The 3sσ level of PO²²⁺ at R = 0.5 bohr

An electron in ℝ³ has H = −½Δ − 15/r_A − 8/r_B in atomic units, with A and B fixed 0.5 apart. In ξ = (r_A+r_B)/0.5 and η = (r_B−r_A)/0.5, 3sσ has axial angular momentum m = 0, 2 nodes in ξ and no node in η. We enclose the 3sσ eigenvalue E.

Bounds are rounded outwards (lower ones down, upper ones up). Gaps and percentages come from the printed numbers, unless stated otherwise.

At R = 0 the level is the 3s state of charge 23, at −529/18. At large R, 3sσ becomes A's n = 3 parabolic state with n₁ = 2, n₂ = 0, at −25/2.

With E = −8p², 2r_Ar_B(H−E) splits into
X = −∂(ξ²−1)∂ + p²(ξ²−1) − 11.5ξ on ξ > 1 and Y = −∂(1−η²)∂ + p²(1−η²) − 3.5η on |η| < 1.
Let α be X's third eigenvalue, and β Y's lowest. Both grow with p, and they cancel at the p of 3sσ. So any p and λ with α ≥ λ ≥ −β prove E ≥ −8p², and the reverse inequalities prove the reverse.

For a lower bound take p = 1.59 and λ = 0.3, and put ν = 11.5/2p = 575/159 and x = 3.18(ξ−1). Expand in Laguerre functions, f = e^(−x/2) Σ cₖLₖ(x). X is the diagonal 6.36(k+1/2) − ν(ν−1) − 11.5, plus D†D with D = x d/dx + x/2 − 416/159. D†D is a sum of squares that link neighbouring k. Dropping the squares that reach k ≥ 4 can only lower X − 0.3. It leaves a diagonal tail ≥ 7.35 and this form, exact in the proof and rounded here:
−18.08c₀² − 11.72c₁² − 5.362c₂² + 0.9983c₃² + (2.616c₀ + c₁)² + (1.616c₁ + 2c₂)² + (0.6164c₂ + 3c₃)².
Gaussian elimination, here and below on the exact form, gives the pivots −11.2 (c₀), −7.50 (c₁), 0.412 (c₂), 1.69 (c₃). Each negative one counts an eigenvalue under λ, and with 2 negative pivots, α ≥ 0.3.

On series Σ (2l+1)uₗPₗ(η) of Legendre polynomials, Y + 0.3 has the form Σ [(2l+1)(l²+l−3.2)uₗ² + 3.5(l+1)(uₗ−uₗ₊₁)² + 2.5281(l+1)(l+2)(uₗ−uₗ₊₂)²/(2l+3)]. Dropping the squares that reach l ≥ 4 leaves a tail ≥ 16.8 and this symmetric 4×4 band matrix:
l | diagonal | to l+1 | to l+2 | pivot
0 | 1.985 | −3.5 | −1.685 | 1.99
1 | 9.934 | −7 | −3.034 | 3.76
2 | 33.19 | −10.5 | – | 5.34
3 | 75.13 | – | – | 8.31
With no negative pivot, β ≥ −0.3 and E ≥ −8(1.59)² ≥ −20.23.

For an upper bound keep every square, but set the coefficients with k ≥ 4 or l ≥ 4 to zero, which can only raise α and β. At p = 1.58, λ = 0.2 and ν = 575/158, X − 0.2 gives
−18.14c₀² − 11.82c₁² − 5.505c₂² + 0.8152c₃² + (2.639c₀ + c₁)² + (1.639c₁ + 2c₂)² + (0.6392c₂ + 3c₃)² + (−0.3608c₃)²,
with pivots −11.2 (c₀), −7.51 (c₁), 0.334 (c₂), −1.06 (c₃), so α < 0.2. Y + 0.2 gives Σ [(2l+1)(l²+l−3.3)uₗ² + 3.5(l+1)(uₗ−uₗ₊₁)² + 2.4964(l+1)(l+2)(uₗ−uₗ₊₂)²/(2l+3)], which is about −0.95 at (u₀, u₁, u₂, u₃) = (18, 9, 3, 1). So β < −0.2 and E < −19.97.

Keeping N Laguerre and L Legendre terms, and tuning p, gives these bounds on E. The spreads are the distances between the two bounds on α, and on β, at the true p.
N | L | α spread | β spread | lower | upper | gap/(−E) | time
0 | 0 | – | – | −32.8 | none | – | 5 ms
4 | 2 | 0.004 | 2 | −22.9 | −19.5 | 17% | 7 ms
4 | 4 | 0.004 | 0.07 | −20.142 | −20.047 | 0.47% | 7 ms
4 | 6 | 0.004 | 0.0001 | −20.0569 | −20.0517 | 0.026% | 6 ms
5 | 6 | 0.0002 | 0.0001 | −20.05534 | −20.05490 | 0.0022% | 8 ms
6 | 8 | 2×10⁻⁵ | 5×10⁻⁸ | −20.055071 | −20.055048 | 0.00011% | 7 ms
8 | 8 | 3×10⁻⁷ | 5×10⁻⁸ | −20.05506084 | −20.05506044 | 2.0×10⁻⁶% | 7 ms
The first row, with no squares, solves 10p + 5.75/p − 33.0625/p² = 15. With long cuts but one whole group of squares omitted, the bound is −26.6 without D†D (33% too low), −22.3 without 3.5(1−η) (11% too low) and −21.7 without p²(1−η²) (8.2% too low).

Uncertified, the eigenfunctions of X and Y for 3sσ have ⟨ξ⟩ = 2.312, ⟨ξ²⟩ = 6.990, ⟨η⟩ = 0.701 and ⟨η²⟩ = 0.576. So ⟨1/r_A⟩ = 4(2.312 + 0.701)/(6.990 − 0.576) = 1.88, ⟨1/r_B⟩ = 4(2.312 − 0.701)/(6.990 − 0.576) = 1.00. Their unrounded values give ⟨−½Δ⟩ = 16.2 and, by the virial theorem, dE/dR = 7.8.

Stretching PO²²⁺ in 3sσ, cuts that reach a gap of 0.01% before rounding give:
R | p | N | L | E
0.25 | 0.84 | 5 | 5 | [−22.828, −22.825]
0.5 | 1.6 | 5 | 6 | [−20.056, −20.054]
0.8 | 2.4 | 4 | 7 | [−18.307, −18.305]
1.2 | 3.5 | 4 | 8 | [−16.970, −16.969]
2 | 5.6 | 4 | 9 | [−15.580, −15.578]
4 | 11 | 4 | 12 | [−14.239, −14.237]